Bounds from concavity in the t–J model on the diamond chain at n = 4/9

Spin-½ electrons move on an infinite one-dimensional lattice with sites A, B and C in each cell, and the operators c are projected so that no site is doubly occupied. Each cell's bonds, with the far end's cell offset in brackets, are A–B, A–C, B–A(1), C–A(1). Coordination numbers are 4 for A, and 2 for B and C.

  H = Σ_bonds [−t T_ij + J(S_i·S_j − (1/4) n_i n_j)],

with T_ij = Σ_σ (c†_iσ c_jσ + h.c.), n_i = n_i↑ + n_i↓ and S_i the spin at i. Here t = 1 and J = 2. There are n = 4/9 electrons per site, or 4/3 per cell, and e is the ground-state energy per site. What do energy bounds at other values of J prove about w = ⟨∂H/∂J⟩ per site, in any ground state at J = 2?

Bounds on e and w are rounded outwards (lower ones down, upper ones up). Gaps come from the printed numbers.

Here w = (4/3)⟨S_i·S_j⟩ − (1/3)⟨n_i n_j⟩, averaged over equivalent terms. The ground state at J = 2 is a trial state at any other J, so e(J) ≤ e(2) + (J − 2)w. A lower bound at a larger J therefore limits w from below, and one at a smaller J from above.

Lower bounds come from Anderson's argument. In a symmetry-averaged state equivalent terms have equal means, so one cell of H − μ Σ n_i has the same mean as any cluster operator h with the same total coefficient for each type of term. That mean is at least the lowest level of h over all particle numbers. The equivalent sites are B ~ C. The coefficients are optimized on the sites A0 B0 C0 A1 B1, and then on A0 B0 C0 A1 B1 C1 A2 B2 C2 A3, there with T_ij and S_i·S_j allowed on further pairs, in 3 s a point. Sites are named by position, so B1 is site B of cell 1. Upper bounds are from matrix-product states of bond dimension up to 56. The gap between the two is given relative to the energy that the upper bound gains over uncorrelated sites, filled at random.

At J = 2, with sites numbered from 1 as listed, the coefficients on five sites, at μ = −1.32, round to
  h = −1.19(T_12 + T_13)/2 − 1.69(T_24 + T_34)/2 − 1.12 T_45 + 2.53(S_1·S_2 + S_1·S_3)/2 + 3.85(S_2·S_4 + S_3·S_4)/2 + 1.62 S_4·S_5 − 0.45(n_1 n_2 + n_1 n_3)/2 − 0.59(n_2 n_4 + n_3 n_4)/2 − 0.96 n_4 n_5 + 0.12 n_1 + 1.2 n_4 + 1.94(n_2 + n_3)/2 + 0.7 n_5.
With 0, 1, 2, … electrons the lowest levels are about 0.00, −0.87, −1.709, −1.711, −1.705, −1.51. The proved minimum gives e ≥ [−1.7115 − 1.32 × 4/3]/3 ≥ −1.1572. A separate certificate, not shown, has less rounded coefficients, and its own minimum over all particle numbers gives −1.1565.

At J = 4, the coefficients on five sites, at μ = −3.59, round to
  h = −1.34(T_12 + T_13)/2 − 1.77(T_24 + T_34)/2 − 0.89 T_45 + 2.41(S_1·S_2 + S_1·S_3)/2 + 9.76(S_2·S_4 + S_3·S_4)/2 + 3.83 S_4·S_5 − 1.78(n_1 n_2 + n_1 n_3)/2 − 0.88(n_2 n_4 + n_3 n_4)/2 − 1.34 n_4 n_5 + 0.43 n_1 + 3.16 n_4 + 5.38(n_2 + n_3)/2 + 1.8 n_5.
The levels are about 0.000, 0.004, 0.002, 0.007, −0.004, 0.003. The proved minimum gives e ≥ [−0.0045 − 3.59 × 4/3]/3 ≥ −1.5971. A separate certificate with less rounded coefficients gives −1.5952.

The table's other lower bounds, including all those on 10 sites, come from separate certificates that are not shown. Unless stated otherwise, what follows uses the better lower bound in each row.
J | lower bound, 5 sites | lower bound, 10 sites | upper bound | uncorrelated sites | gap
0 | −0.8334 | −0.7410 | – | – | –
0.5 | −0.9018 | −0.8104 | – | – | –
1 | −0.9802 | −0.8857 | −0.8611 | −0.0658 | 3.1%
1.5 | −1.0646 | −0.9663 | – | – | –
2 | −1.1565 | −1.0516 | −1.0233 | −0.1317 | 3.2%
3 | −1.3622 | −1.2370 | – | – | –
4 | −1.5952 | −1.4581 | −1.4237 | −0.2634 | 3.0%
6 | −2.3706 | −2.1863 | – | – | –
8 | −3.1606 | −2.9148 | – | – | –

The chords from J = 2 are:
  to 0: w ≤ (−1.0233 + 0.7410)/2 ≤ −0.141
  to 0.5: w ≤ (−1.0233 + 0.8104)/1.5 ≤ −0.141
  to 1: w ≤ (−1.0233 + 0.8857) ≤ −0.137
  to 1.5: w ≤ (−1.0233 + 0.9663)/0.5 ≤ −0.114
  to 3: w ≥ (−1.2370 + 1.0233) ≥ −0.214
  to 4: w ≥ (−1.4581 + 1.0233)/2 ≥ −0.218
  to 6: w ≥ (−2.1863 + 1.0233)/4 ≥ −0.291
  to 8: w ≥ (−2.9148 + 1.0233)/6 ≥ −0.316
So −0.214 ≤ w ≤ −0.141, from J = 3 and 0.5. The trial state has −0.172 (uncertified). With five sites the range is −0.286 to −0.094. The short chord to 1.5 is not the best, and over so small a step the gap 0.0283 amounts to 0.057 in w.

At J = 1 the best chords go to 3 and 0: w ≥ (−1.2370 + 0.8611)/2 ≥ −0.188 and w ≤ (−0.8611 + 0.7410) ≤ −0.120, against −0.152 in the trial state.
At J = 4 the best chords go to 8 and 3: w ≥ (−2.9148 + 1.4237)/4 ≥ −0.373 and w ≤ (−1.4237 + 1.2370) ≤ −0.186, against −0.308 in the trial state.
These two ranges overlap, so they do not prove that w changes at all. Concavity also fills in the table: e(2.5) is at least the average of −1.0516 and −1.2370, so at least −1.1443, and at most −1.0233 + 0.5 × (−0.141) ≤ −1.0938.